Ground-state bootstrap of a triangle of double wells

On the whole of ℝ³, with ħ = 1, H = ½(p_x² + p_y² + p_z²) + V and
  V = −0.5(x² + y² + z²) + 0.5(x⁴ + y⁴ + z⁴) + 3(x²y² + x²z² + y²z²).
Bound the ground energy E₀ on both sides.

Bounds, including derived ones, are rounded outwards (lower ones down, upper ones up). Widths and growth factors come from the printed numbers, and keep two significant digits.

Expanded, V = 0.5x⁴ + 3x²y² + 3x²z² + 0.5y⁴ + 3y²z² + 0.5z⁴ − 0.5x² − 0.5y² − 0.5z². The ground state is invariant under z → −z, y → −y, x → −x, (y, z) → (z, y) and (x, y) → (y, x). The partial derivatives of V are
  V_x = 2x³ + 6xy² + 6xz² − x
  V_y = 6x²y + 2y³ + 6yz² − y
  V_z = 6x²z + 6y²z + 2z³ − z
Stationarity, ⟨[H, O]⟩ = 0, gives
  O = xp_x: ⟨p_x²⟩ = 2⟨x⁴⟩ + 6⟨x²y²⟩ + 6⟨x²z²⟩ − ⟨x²⟩
So E₀ = ⟨ε⟩, with ε = 1.5x⁴ + 9x²y² + 9x²z² + 1.5y⁴ + 9y²z² + 1.5z⁴ − x² − y² − z².

Every state has ⟨O†O⟩ ≥ 0, and the ground state also has ⟨O†[H, O]⟩ ≥ 0, as O cannot lower its energy. For O = ∂_x + W, with a polynomial W, these are ⟨P⟩ ≥ 0 and ⟨N⟩ ≥ 0, where
  P = xV_x + W² − W_x, N = ½V_xx − 2WV_x + 0.5|∇W|², and likewise in the other variables.

From below:
  O = ∂_x + 1.2x: P₁ = 2x⁴ + 6x²y² + 6x²z² + 0.44x² − 1.2
  O = ∂_y + 1.2y: P₂ = 6x²y² + 2y⁴ + 6y²z² + 0.44y² − 1.2
  O = ∂_z + 1.2z: P₃ = 6x²z² + 6y²z² + 2z⁴ + 0.44z² − 1.2
  ε − 0.5P₁ − 0.5P₂ − 0.5P₃ = 0.5x⁴ + 3x²y² + 3x²z² + 0.5y⁴ + 3y²z² + 0.5z⁴ − 1.22x² − 1.22y² − 1.22z² + 1.8
This equals 1.02 + 2.01x²y² + 2.01x²z² + 2.01y²z² + vᵀGv, where the positive pivots of G's Gaussian elimination show that it is a sum of squares:
  v = (z², y², x², 1), G = [0.5, 0.495, 0.495, −0.61; 0.495, 0.5, 0.495, −0.61; 0.495, 0.495, 0.5, −0.61; −0.61, −0.61, −0.61, 0.78], pivots ≈ 0.50, 0.010, 0.0075, 0.031
Hence E₀ ≥ 1.02.

From above:
  O = ∂_x + 3.1x: N₄ = −12.4x⁴ − 37.2x²y² − 37.2x²z² + 9.2x² + 3y² + 3z² + 4.305
  O = ∂_y + 3.1y: N₅ = −37.2x²y² − 12.4y⁴ − 37.2y²z² + 3x² + 9.2y² + 3z² + 4.305
  O = ∂_z + 3.1z: N₆ = −37.2x²z² − 37.2y²z² − 12.4z⁴ + 3x² + 3y² + 9.2z² + 4.305
  −ε − 0.15N₄ − 0.15N₅ − 0.15N₆ = 0.36x⁴ + 2.16x²y² + 2.16x²z² + 0.36y⁴ + 2.16y²z² + 0.36z⁴ − 1.28x² − 1.28y² − 1.28z² − 1.93725
This equals −3.13 + 1.45x²y² + 1.45x²z² + 1.45y²z² + vᵀGv:
  v = (z², y², x², 1), G = [0.36, 0.355, 0.355, −0.64; 0.355, 0.36, 0.355, −0.64; 0.355, 0.355, 0.36, −0.64; −0.64, −0.64, −0.64, 1.19275], pivots ≈ 0.36, 0.0099, 0.0075, 0.044
Hence E₀ ≤ 3.13.

Give weight 1 to x, y and z and weight 2 to each momentum. Both conditions, for all O up to a total weight, and stationarity, for products of two such O, form a semidefinite program in the moments. Its least and greatest ⟨H⟩ bound E₀, and its duals are checked exactly. The width between the bounds is relative to the zero-point energy, E₀ − min V ≈ 2.04.

constraints | free moments | lower | upper | width | seconds
⟨V⟩ with position moments only | 3 | −0.1251 | none | — | 0.02
weight 2, without ⟨O†[H, O]⟩ ≥ 0 | 3 | 1.05 | none | — | 0.04
weight 2 (13 operators) | 3 | 1.05 | 3.08 | 1.0 | 0.06
weight 3 (32 operators) | 7 | 1.9018 | 2.02 | 0.058 | 0.2
weight 4 (71 operators) | 13 | 1.91086 | 1.9130 | 0.0010 | 0.3
weight 5 (140 operators) | 22 | 1.91096906 | 1.9109769 | 3.8×10⁻⁶ | 0.8
weight 6 (259 operators) | 36 | 1.91097004 | 1.91097009 | 2.5×10⁻⁸ | 2

Trial states give E₀ ≤ 1.957 (Hartree product) and E₀ ≤ 1.91097005 (24 oscillator states a variable). The bootstrap's upper bound passes the first at weight 4.

With constraints left out at weight 4, each bound's distance from the opposite end of the best interval, [1.91097004, 1.91097005], grows by the factor in brackets:

restriction | lower | upper
momenta appear in no product | 1.891 (×180) | 2.94 (×510)
no O above weight 2 mixes three variables | 1.91081 (×1.5) | 1.9190 (×4.0)
⟨O†O⟩ only without momenta | 1.33 (×5300) | 2.19 (×140)
⟨O†[H, O]⟩ ≥ 0 only to weight 3, stationarity kept | 1.9018 (×83) | 2.02 (×54)
⟨O†O⟩ only to weight 3 | 1.9020 (×82) | 1.951 (×20)

The same constraints bound other means. The further columns are uncertified.

mean of | certified at weight 4 | a loose optimum at weight 2, without ⟨O†[H, O]⟩ ≥ 0 | Hartree product state
x² | [0.2729, 0.2741] | 0.4121 | 0.26
x²y² | [0.06489, 0.06521] | 0 within 10⁻⁴ | 0.069
x⁴ | [0.2157, 0.2180] | 0.5094 | 0.20
p_x² | [0.94059, 0.94130] | 0.61 | 0.96

The loose optimum has ⟨x⁴⟩/⟨x²⟩² = 3.00, while the true ratio is in [2.870, 2.928]. The covariance of x² and y² is in [−0.01025, −0.00926], so they are anticorrelated. The variance of x is at least 0.272, so the dipole sum rule makes its polarizability at least 4 × 0.272² ≥ 0.295.